An exciton moving across a magnetic field

An electron and a hole with mass ratio m_h/m_e = 7 have pseudomomentum K = 2 across a field B = 0.5, which puts their guiding centres K/B = 4 apart. In units with reduced mass and Coulomb coupling 1, their relative motion has H = ½(p + A)² + (7/512)(x − 4)² + (7/512)y² − 1/r, with A = (−0.1875y, 0.1875x, 0). Enclose E, the lowest level with even parity under z → −z, in the 3D continuum.

Bounds, including intermediate ones, are rounded outwards (lower ones down, upper ones up), and each ε up to which W ≥ 0 is proved is rounded down. Gaps and percentages come from the printed numbers.

Expanded, H = H₀ − 1/r with H₀ = ½p² + 0.03125ρ² − (7/64)x + 0.1875L_z + 7/32, where ρ² = x² + y². Its normal modes have Ω⁴ − (25/128)Ω² + 7.477e-4 = 0, or Ω = 0.0625 and 0.4375, and motion along z is free. So its spectrum in the sector starts at E₀ = 0.25.

By the diamagnetic inequality, 0.485(p + A)² − 1/r ≥ −0.5/0.97. The rest of H is at least 0.0291, so E ≥ −0.4864. Giving 0.16p² to the attraction puts its level n = 1 at −0.5/0.32. Then H₀ − 0.16p² has Ω⁴ − 0.15531Ω² + 5.3931e-5 = 0, or Ω = 0.01866 and 0.3937; and a classical minimum of −63/188, so it's at least −0.1290. Together, E ≥ −1.6915. From above, the trial function e^(−λr) with nℓ, m = 1s, 0 has ⟨H⟩ = 0.5λ² − λ + 7/32 + 0.0625/λ², and λ = 1.1 gives E ≤ −0.2245.

To prove E ≥ ε, show that H − ε has no negative eigenvalue. For a share t of the kinetic energy, write H − ε = [t(p² + λ²)/2 − 1/r] + W. The bracket is diagonal in the Sturmians, which are Coulomb functions with the common exponent λ and ⟨1/r⟩ = 1. Its entries are tλn − 1, with n = radial nodes + ℓ + 1, so only the first few are negative. If W ≥ 0, then W ≥ WP(PWP)⁻¹PW for any projector P (Aronszajn), and with P on a few Sturmians that leaves a finite matrix. For one function φ, with w = ⟨s, Wφ⟩ on each Sturmian s, the determinant changes sign, so that one negative eigenvalue is lifted, if ⟨φ, Wφ⟩ + Σw²/(tλn − 1) < 0. Sturmians left out of a table have w = 0.

Take t = 0.31, λ = 1.8 and ε = −0.63. Then H₀ − 0.155p² has Ω⁴ − 0.156563Ω² + 6.35010e-5 = 0, or Ω = 0.0201656 and 0.395166; and a classical minimum of −0.299173, so it's at least −0.091508. That is at least ε + tλ²/2 = −0.1278, so W ≥ 0. For the single Sturmian φ with nℓ, m = 1s, 0, which L_z annihilates,
  Wφ = [1.242/r − 0.77125 + 0.03125ρ² − (7/64)x]φ.
The table has each operator's element between s and φ at λ = 1. By scaling, w is their sum with the weights −0.77125/1.8 ≈ −0.42847, 0.03125/1.8³ ≈ 0.0053584 and −0.109375/1.8² ≈ −0.033758, plus 1.242 for s = φ.
s (nℓ, m) | overlap | ρ² | x | w | tλn − 1 | w²/(tλn − 1)
1s, 0 | 1 | 2 | 0 | 0.8242 | −0.442 | −1.537
2s, 0 | −√2/2 | −3√2 | 0 | 0.2802 | 0.116 | 0.6768
2p, 1 | 0 | 0 | −1 | 0.03376 | 0.116 | 0.009825
2p, −1 | 0 | 0 | 1 | −0.03376 | 0.116 | 0.009825
3s, 0 | 0 | 2√3 | 0 | 0.01856 | 0.674 | 5.1e-4
3p, 1 | 0 | 0 | 1/2 | −0.01688 | 0.674 | 4.2e-4
3p, −1 | 0 | 0 | −1/2 | 0.01688 | 0.674 | 4.2e-4
3d, 0 | 0 | −√6 | 0 | −0.01313 | 0.674 | 2.6e-4
4s, 0 | 0 | −1 | 0 | −0.005358 | 1.232 | 2.3e-5
4d, 0 | 0 | 1 | 0 | 0.005358 | 1.232 | 2.3e-5
The last column and ⟨φ, Wφ⟩ = 0.8242 add up to −0.015 < 0. That lifts the bracket's only negative entry, so E ≥ −0.63.

Now P takes all Sturmians with n ≤ N. The upper bound is Rayleigh–Ritz's in the same shells, with its own λ, and both are checked in interval arithmetic.
N | functions | λ | t | lower | upper | gap/binding | seconds, given λ
1 | 1 | 1.7 | 0.32 | −0.62 | −0.224 | 0.80 | 0.02
2 | 4 | 1.4 | 0.28 | −0.299 | −0.2421 | 0.11 | 0.02
3 | 10 | 1.4 | 0.27 | −0.2494 | −0.24440 | 0.010 | 0.02
5 | 35 | 1.4 | 0.26 | −0.24534 | −0.245174 | 3.4e-4 | 0.03
7 | 84 | 1.4 | 0.26 | −0.2452160 | −0.2452065 | 1.9e-5 | 0.05
10 | 220 | 2 | 0.18 | −0.24520870 | −0.24520846 | 4.8e-7 | 0.2
The binding energy obeys 0.49520846 ≤ E₀ − E ≤ 0.49520870, and relative gaps use its lower end. The earlier lower bounds fall short of the best upper one by 49% (diamagnetic inequality), 292% (shared kinetic energy) and 78% (one-function projection).

Perturbation theory from −1/2 adds 9/32 at first order, and −0.01400 (ℓ = 0), −0.02692 (ℓ = 1) and −5/1536 (ℓ = 2) at second order. Its total, −0.2629, is below the best lower bound by 3.6% of the binding energy.

Keeping only the lowest angular momenta, at N = 7 and the same λ, with t searched afresh:
max ℓ | its weight in ψ at N = 10 (uncertified) | lower | upper
0 | 0.9620 | −0.73 | −0.227
1 | 0.0350 | −0.260 | −0.2435
2 | 0.0025 | −0.2463 | −0.24492
3 | 3.7e-4 | −0.24533 | −0.245166
4 | 4.5e-5 | −0.245238 | −0.245197

At N = 7 and λ = 1.4, a small t leaves more Sturmians with tλn < 1, and a large t makes W ≥ 0 fail sooner:
t | 1/(tλ) | W ≥ 0 is proved up to ε = | lower
0.03 | 23.8 | 0.2077 | none found
0.07 | 10.2 | 0.1490 | none found
0.1 | 7.14 | 0.1027 | −0.24540
0.26 | 2.75 | −0.2200 | −0.2452160
0.34 | 2.10 | −0.5592 | −0.560

The best Ritz function's moments (uncertified), with the first trial's in brackets, are ⟨1/r⟩ ≈ 1.03 (1.10), ⟨x²⟩ ≈ 0.995 (0.826), ⟨y²⟩ ≈ 0.783 (0.826), ⟨z²⟩ ≈ 0.954 (0.826), ⟨x⟩ ≈ 0.331 (0) and ⟨L_z⟩ ≈ −0.0245 (0).

Other levels, bounded the same way:
sector | level | lower | upper | level − E ≥ | ≤
odd in z | 1 | 0.1107 | 0.1153 | 0.3559 | 0.3606

Varying K/B, which leaves E₀ the same:
K/B | binding at least | at most
0.4 | 0.69517 | 0.69519
2.4 | 0.62421 | 0.62422
4 | 0.49520 | 0.49521
5.2 | 0.35766 | 0.35767